Replacing the long-range repulsion in 4-pyrone by a short-range lower bound

The molecule is C₅H₄O₂, with the SMILES O=C1C=COC=C1. Its seven heavy atoms, numbered in that order, have one π orbital each, and the seven bonds are 1–2–…–7 and 2–7. The Hamiltonian is H = −t Σ hᵢⱼ + Σ εᵢnᵢ + U Σ nᵢ↑nᵢ↓ + Σ Vᵢⱼ(nᵢ − zᵢ)(nⱼ − zⱼ), where hᵢⱼ = Σσ (c†ᵢσ cⱼσ + h.c.) hops along a bond. Here t = 2.4 eV and U = 8 eV. The site energy εᵢ is −4 eV on oxygen 1, −10 eV on oxygen 5, and 0 elsewhere. The core charge zᵢ is 2 on atom 5, and 1 elsewhere. The geometry is idealized as flat, with bonds of 1.4 Å, regular rings and radial bonds from the rings. The last sum has each pair of atoms once. At r Å apart, Vᵢⱼ is the screened form U/(2√(1 + 0.6117r²)) rounded to 0.01 eV, which at the shortest distances gives 2.70 eV at 1.40 Å, 1.87 eV at 2.42 Å and 1.66 eV at 2.80 Å.

E₀ is the lowest energy of this finite Pariser–Parr–Pople model with eight π electrons. How much of the repulsion can a short-range model keep, while staying below it as an operator?

Bounds are rounded outwards (lower ones down, upper ones up), and the uniform repulsion W is rounded down. Errors come from the printed numbers.

Up to one-body terms the repulsion is ½Σᵢⱼ Vᵢⱼnᵢnⱼ, with Vᵢᵢ = U. Its rows for inequivalent atoms are:
atom 1: 8.00, 2.70, 1.87, 1.31, 1.16, 1.31, 1.87
atom 2: 2.70, 8.00, 2.70, 1.87, 1.66, 1.87, 2.70
atom 3: 1.87, 2.70, 8.00, 2.70, 1.87, 1.66, 1.87
atom 4: 1.31, 1.87, 2.70, 8.00, 2.70, 1.87, 1.66
atom 5: 1.16, 1.66, 1.87, 2.70, 8.00, 2.70, 1.87

Put xᵢ = nᵢ − ρᵢ, with ρ = (1.5, 0.82, 1.01, 0.94, 1.78, 0.94, 1.01) rounded from the symmetry-averaged density of H's numerical ground state, so that Σxᵢ = 0; all eigenvalues below are on such neutral vectors. If V − W is positive semidefinite on them, dropping ½x·(V − W)x can only lower the energy. This is Onsager's argument, and it leaves the repulsion W and a one-body potential. The simpler model's ground state, tried in the full H, also gives an upper bound. A uniform on-site W can be as large as V's least eigenvalue, 4.658 eV, whose charge pattern is (0.12, −0.52, 0.40, −0.37, 0.35, −0.37, 0.40). With W = 4.65 eV, the dropped term's mean in H's numerical ground state is spread over V's eigenvectors as follows.

eigenvalue v | ⟨x²⟩ along it | ½(v − 4.65)⟨x²⟩
4.658 | 0.5747 | 0.002
4.976 | 0.4025 | 0.066
5.090 | 0.5507 | 0.121
5.857 | 0.3398 | 0.205
7.170 | 0.1394 | 0.176
8.072 | 0.1998 | 0.342

A small semidefinite program then chooses, for each of two ranges, a W that is positive semidefinite on neutral vectors and makes that mean nearly least, and V − W ⪰ 0 is checked exactly after rounding. The table has one entry of each symmetry class where some W isn't 0.

atom or pair | V | W on-site | W up to one bond
1 | 8.00 | 6.33 | 5.71
2 | 8.00 | 4.11 | 4.81
3 | 8.00 | 4.95 | 6.12
4 | 8.00 | 4.75 | 6.12
5 | 8.00 | 4.31 | 4.90
2–3 | 2.70 | 0 | 0.38
3–4 | 2.70 | 0 | 1.04
4–5 | 2.70 | 0 | 0.45

Each interacting model's energy is certified by Cholesky factorization in every spin sector, in about 0.1 s. The best determinant found gives −27.540 eV, which is 1.162 eV above the last row's upper bound. Errors are measured from that bound, as shares of this correlation energy.

W | largest eigenvalue of V − W | dropped term's mean in H's state | Σ⟨nᵢ↑nᵢ↓⟩ in the simpler model | E₀ ≥ | E₀ ≤ | lower bound's error
none (Hartree) | 8.07 | 6.043 | 2.39 | −36.112 | −27.089 | 638%
uniform on-site | 3.42 | 0.912 | 2.09 | −29.664 | −28.647 | 83%
on-site | 3.26 | 0.668 | 2.09 | −29.422 | −28.644 | 62%
up to one bond | 2.46 | 0.286 | 2.06 | −29.002 | −28.688 | 26%
all of V | 0.00 | 0.000 | 2.05 | −28.703 | −28.702 | –

Cutting V off in the fluctuations x, while keeping the one-body potential, isn't safe. Taking U alone or U and the bonds' Vᵢⱼ as W leaves least eigenvalues of −3.34 and −3.59 eV in V − W, and gives energies of about −26.212 and −28.529 eV, both above E₀.